Electrons at fillings 1/4, 2/5 and 4/5 of graphene's N = 1 Landau level, with softened Coulomb repulsion

Spin-polarized electrons on the infinite plane are confined to graphene's N = 1 Landau level, with ν particles per flux quantum. Lengths are in magnetic lengths ℓ, and energies in e²/ℓ. The Coulomb law is softened over a length 1. The pair potential is v(r) = 1/√(r² + 1), with transform v̂(k) = 2π exp(−k)/k. The level's form factor is F = 1 − (1/4)x, with x = k². We bound ε, the least interaction energy per particle less the uniform mean field, in this projected model.

Bounds are rounded outwards: lower ones and their terms down, and upper ones (the trial states' energies) up. Gaps and percentages come from the printed numbers.

The guiding centres Rⱼ have a structure factor s = ⟨|Σⱼ exp(ik·Rⱼ)|²⟩/N ≥ 0, averaged over angles and without the mean density's peak. Write x = k² and [f] = ∫s f exp(−x/2) dx. A particle has on average aₘ = 2ν − 2(−1)ᵐ + [Lₘ] ≥ 0 partners of relative angular momentum m, with Laguerre's Lₘ(x). The statistics make aₘ = 0 for even m. Pairs of holes can't be negative in number either, so aₘ ≥ 8 − 4/ν for odd m. With U = (1 − (1/4)x)² v̂/(4π), ε = ε₀ + [U]/2, where ε₀ = −½∫U exp(−x/2) dx = −0.2673999, rounded down. Since s ≥ 0, any W ≤ U has [W] ≤ [U]. A certificate is a W whose moment the constraints bound from below. Interval arithmetic proves each inequality for all x > 0.

Those are the pair constraints. For three-fermion operators O, ⟨O†O + OO†⟩ ≥ 0 gives matrix conditions on the same unknowns. T2 is for a pair with odd m and a hole with angular momentum j about it, up to some m + j. Its diagonal is aₘ/4 + [ψ] ≥ 1, where ψ = 2(i!/(i + l)!) xˡ Lᵢ⁽ˡ⁾(x)² exp(−x/2), i = min(m, j) and l = |m − j|. T1 is for three particles, up to some total angular momentum, and starts with 3a₁ + a₃ ≥ 16 − 16/(3ν).

ν = 1/4.
W = 0.0994L₀ + 0.0519L₁ + 0.0246L₂ + 0.01L₃ + 0.0032L₄ + 0.0007L₅ = 0.1898 − 0.1474x + 0.0808x²/2 − 0.0298x³/6 + 0.0067x⁴/24 − 0.0007x⁵/120 ≤ U

x | 0.5 | 1 | 1.9 | 4 | 6.6 | 10 | 15.5
U | 0.2669 | 0.1035 | 0.0252 | 0 | 0.0063 | 0.0151 | 0.0205
W | 0.1256 | 0.0781 | 0.0250 | −0.0058 | 0.0055 | −0.0025 | 0.0106

So [W] = 0.1292 − 0.3796ν + 0.0519a₁ + 0.01a₃ + 0.0007a₅, and ε ≥ −0.26740 + 0.01715 = −0.25025.

ν = 2/5.
W = 0.06448L₀ + 0.03062L₁ + 0.0134L₂ + 0.00481L₃ + 0.0011L₄ − 0.00015L₆ = 0.11426 − 0.07535x + 0.03218x²/2 − 0.00621x³/6 − 0.00115x⁴/24 + 0.0009x⁵/120 − 0.00015x⁶/720 ≤ U

x | 0.5 | 1 | 2.6 | 4 | 6.1 | 10 | 16.5
U | 0.2669 | 0.1035 | 0.0076 | 0 | 0.0047 | 0.0151 | 0.0207
W | 0.0805 | 0.0539 | 0.0076 | −0.0014 | 0.0047 | −0.0027 | 0.0189

So [W] ≥ 0.00821 + 0.01619a₁ + 0.00481(3a₁ + a₃ − 8/3), and ε ≥ −0.26740 + 0.00410 = −0.26330.

ν = 4/5.
W = 0.1228L₀ + 0.0678L₁ + 0.0343L₂ + 0.0156L₃ + 0.0058L₄ + 0.0017L₅ = 0.248 − 0.2149x + 0.1329x²/2 − 0.0558x³/6 + 0.0143x⁴/24 − 0.0017x⁵/120 ≤ U

x | 0.5 | 1 | 1.5 | 2 | 4 | 5.7 | 10 | 13.8
U | 0.2669 | 0.1035 | 0.0469 | 0.0215 | 0 | 0.0035 | 0.0151 | 0.0197
W | 0.1560 | 0.0908 | 0.0467 | 0.0187 | −0.0056 | 0.0035 | −0.0143 | 0.0151

So [W] = 0.0141 + 0.0678(a₁ − 3) + 0.0156(a₃ − 3) + 0.0017(a₅ − 3), and ε ≥ −0.267400 + 0.007050 = −0.260350.

Upper bounds come from Hartree–Fock states. Uniform occupation gives νε₀, and each density wave adds its direct energy less its exchange.

State | ν = 1/4 | ν = 2/5 | ν = 4/5
uniform occupation | −0.0668 | −0.1069 | −0.21391
stripes | −0.2053 (period 5.1) | −0.2254 (period 4.6) | −0.24913 (period 5.4)
triangular Wigner crystal | −0.2311 | −0.2381 | −0.25653 (of holes)
triangular crystal of 2-particle bubbles | −0.1982 | −0.2306 | −0.24463 (of holes)
triangular crystal of 3-particle bubbles | −0.1563 | −0.2142 | –

Optimized lower bounds follow, first from the pair constraints up to a given m, and last with one group of them left out.

Constraints | ν = 1/4 | ν = 2/5 | ν = 4/5 | Time
s ≥ 0 alone | −0.2674 | −0.2674 | −0.26740 | –
m ≤ 1 | −0.2625 | −0.2667 | −0.26558 | 0.05 s
m ≤ 3 | −0.2523 | −0.2657 | −0.26170 | 0.04 s
m ≤ 5 | −0.2501 | −0.2649 | −0.26033 | 0.05 s
m ≤ 7 | −0.2501 | −0.2649 | −0.26007 | 0.06 s
m ≤ 11 | −0.2498 | −0.2644 | −0.26007 | 0.08 s
m ≤ 15 | −0.2496 | −0.2644 | −0.26003 | 0.1 s
m ≤ 19 | −0.2495 | −0.2644 | −0.25999 | 0.1 s
pairs and T1 to 15 | −0.2495 | −0.2631 | −0.25999 | 0.3 s
pairs and T2 to 4 | −0.2495 | −0.2644 | −0.25999 | 0.2 s
pairs and T2 to 10 | −0.2485 | −0.2589 | −0.25991 | 0.5 s
pairs and T1 to 15 and T2 to 16 | −0.2459 | −0.2581 | −0.25965 | 1.3 s
m ≤ 19 without the statistics' zeros | −0.2498 | −0.2656 | −0.26002 | –
m ≤ 19 without aₘ ≥ 0 | −0.2668 | −0.2669 | −0.25999 | –
m ≤ 19 without hole pairs | – | – | −0.26723 | –

With gaps relative to the best trial state's gain over uniform occupation:
At ν = 1/4, −0.2459 ≤ ε ≤ −0.2311 (9.0%); T1 and T2 close 20% of the gap that pairs leave.
At ν = 2/5, −0.2581 ≤ ε ≤ −0.2381 (15%); T1 and T2 close 24% of the gap that pairs leave.
At ν = 4/5, −0.25965 ≤ ε ≤ −0.25653 (7.3%); T1 and T2 close 9.8% of the gap that pairs leave.

The first amplitudes at the relaxations' optima are uncertified, and 0 means under 0.0005.

m | 1 | 3 | 5 | 7
pseudopotential Vₘ | 0.380 | 0.272 | 0.217 | 0.185
ν = 1/4: aₘ with pair constraints | 0 | 0 | 0.60 | 5.27
with T1 and T2 | 0 | 0 | 2.36 | 0.90
in the best trial state | 0.06 | 0.54 | 1.42 | 1.78
ν = 2/5: aₘ with pair constraints | 0 | 2.05 | 4.29 | 0.21
with T1 and T2 | 0.10 | 2.74 | 2.01 | 1.02
in the best trial state | 0.59 | 2.01 | 2.12 | 1.28
ν = 4/5: aₘ with pair constraints | 3.00 | 3.00 | 3.00 | 3.21
with T1 and T2 | 3.00 | 3.00 | 3.09 | 3.27
in the best trial state | 3.00 | 3.04 | 3.18 | 3.35